Heat-bath dynamics of the Blume–Capel chain

Each site of an infinite chain has a spin +, 0 or −. A configuration's weight has a factor 4 for each bond ++ or −−, 1/4 for each bond +− or −+, 4 for each spin 0 and 2 for each spin +. At rate 1 each site is redrawn given all the others. Bound the generator's gap Δ in equilibrium.

All bounds are rounded outwards (lower ones down, upper ones up). The percentage width comes from the printed bounds, as does the percentage after “at least”, which is rounded down.

Minus the generator is H = Σhᵢ, with projectors hᵢ = 1 − (conditional average over site i). In each context, with a dot for that site, the odds of +:0:− are
512:64:1 in +·+
32:16:1 in +·0 0·+
2:4:1 in +·− 0·0 −·+
1:8:8 in 0·− −·0
1:32:128 in −·−

Path coupling gives Δ ≥ κ if a one-site difference between two copies always heals faster, by κ, than it spreads. The difference heals at rate 1, and spreads at the total variation by which it shifts a neighbour's law. When the site beyond is +, 0, −, that is:
difference | either side | worst total
+/0 | 6624/28273, 18/49, 39/119 | 36/49
+/− | 2430/4039, 495/833, 15/23 | 30/23
0/− | 18/49, 39/119, 888/2737 | 36/49
So κ = 1 − 30/23 = −7/23, which fails.

H² is H plus anticommutators, and only nearby ones can be negative. They obey {hᵢ,hⱼ} ≥ −c(hᵢ + hⱼ), with c the largest canonical correlation below 1 between the two sites, given the rest. The leading cases, one for each nonzero value:
context | joint weights | c²
+··+ | [[1024,128,2], [128,64,4], [2,4,1]] | 0.0775
+··0 | [[512,256,16], [64,128,32], [1,8,8]] | 0.163
+··− | [[512,1024,256], [64,512,512], [1,32,128]] | 0.208
0··0 | [[32,16,1], [16,32,8], [1,8,8]] | 0.266
0··− | [[32,64,16], [16,128,128], [1,32,128]] | 0.250
−··− | [[2,4,1], [4,32,32], [1,32,128]] | 0.173
So c ≤ 0.516: H² ≥ (1 − 2c)H has coefficient −0.032 and fails.

The transfer matrix on +, 0, − is [[32,16,1], [8,16,4], [2,16,16]]/4. From 8x³ − 128x² + 543x − 540 = 0 its top eigenvalue is 9.747, with left vector (1, 0.8265, 0.1873) and right (1, 0.4132, 0.3746). Unrounded, these give P(++) = 0.581431, P(+0) = 0.120132, P(+−) = 0.006807, P(0+) = 0.120132, P(00) = 0.099283, P(0−) = 0.022503, P(−+) = 0.006807, P(−0) = 0.022503, P(−−) = 0.020402.

Upper bounds. A test function Σₓe^(ikx)uₓ gives Δ ≤ f/S, its Dirichlet form over its variance, per site. Below, [w] is 1 where the string w occurs and 0 elsewhere. For u = spin at k = 0, f sums probability × rate × |change|² over one direction of each move that contributes: +(0→+)+ 0.0597 × 512/577 × 1; +(0→+)0 0.0493 × 32/49 × 1; +(0→+)− 0.0112 × 2/7 × 1; +(−→+)+ 0.000932 × 512/577 × 4; +(−→+)0 0.00308 × 32/49 × 4; +(−→+)− 0.00279 × 2/7 × 4; +(−→0)+ 0.000932 × 64/577 × 1; +(−→0)0 0.00308 × 16/49 × 1; +(−→0)− 0.00279 × 4/7 × 1; 0(0→+)+ 0.0493 × 32/49 × 1; 0(0→+)0 0.0407 × 2/7 × 1; 0(0→+)− 0.00924 × 1/17 × 1; 0(−→+)+ 0.00308 × 32/49 × 4; 0(−→+)0 0.0102 × 2/7 × 4; 0(−→+)− 0.00924 × 1/17 × 4; 0(−→0)+ 0.00308 × 16/49 × 1; 0(−→0)0 0.0102 × 4/7 × 1; 0(−→0)− 0.00924 × 8/17 × 1; −(0→+)+ 0.0112 × 2/7 × 1; −(0→+)0 0.00924 × 1/17 × 1; −(0→+)− 0.00209 × 1/161 × 1; −(−→+)+ 0.00279 × 2/7 × 4; −(−→+)0 0.00924 × 1/17 × 4; −(−→+)− 0.00837 × 1/161 × 4; −(−→0)+ 0.00279 × 4/7 × 1; −(−→0)0 0.00924 × 8/17 × 1; −(−→0)− 0.00837 × 32/161 × 1. S is the Fourier sum of the covariances at all distances, and both come from unrounded values. The best few distinct bounds from each length of string, with k the best multiple of π/2 or π/3 for each u:
u | mean | covariance at distance 0, 1, … | k | S | f | Δ ≤
spin | 0.659 | 0.324, 0.154, 0.0754 | 0 | 0.931 | 0.200 | 0.215
[+] | 0.708 | 0.207, 0.0796, 0.0360 | 0 | 0.506 | 0.147 | 0.291
[−] | 0.0497 | 0.0472, 0.0179, 0.00806 | 0 | 0.1144 | 0.03198 | 0.280
[+] − [0] | 0.466 | 0.733, 0.223, 0.0896 | 0 | 1.52 | 0.578 | 0.381
[++] | 0.581 | 0.243, 0.139, 0.0537 | 0 | 0.723 | 0.291 | 0.403
[−−] | 0.0204 | 0.0200, 0.00796, 0.00302 | 0 | 0.0472 | 0.0214 | 0.454
[+++] | 0.477 | 0.249, 0.164, 0.0938 | 0 | 0.901 | 0.454 | 0.504
[−−−] | 0.00837 | 0.00830, 0.00337, 0.00134 | 0 | 0.0196 | 0.0125 | 0.638
Optimizing u on 2, 3, 4, 5 sites (6, 18, 54, 162 parameters, 0.1 s) gives Δ ≤ 0.197, 0.191, 0.188, 0.188 at k = 0.

Lower bounds. Let εₘ be the least nonzero level of m consecutive terms with the worst fixed boundary. Terms more than 1 apart commute, so their products are ≥ 0, and ‖h‖ ≤ 1. Squaring the block and adding its translates, as Knabe did, then gives Δ ≥ (mεₘ − 1)/(m − 1). Gosset and Mozgunov's weights j(m + 1 − j) on the terms give (35/32)(ε₅ − 1/7) at m = 5. A semidefinite program also finds a γ for which H² − γH splits into positive m-term pieces and positive distant products, so Δ ≥ γ.
m | largest matrix | εₘ ≥ | that boundary | Knabe | Gosset–Mozgunov | unknowns in the program | γ | seconds
2 | 9 | 0.4846 | 0…0 | none | none | 27 | 0.0400 | 0.03
3 | 27 | 0.3177 | 0…− | none | 0.0245 | 324 | 0.110 | 0.1
4 | 81 | 0.2441 | 0…− | none | 0.0525 | 3159 | 0.143 | 6
5 | 243 | 0.2002 | −…− | 0.000250 | 0.0627 | – | not run | 0.2

So 0.143 ≤ Δ ≤ 0.188, a width of 24% of the upper bound. The level ε₅ exceeds Δ by at least 6.4%.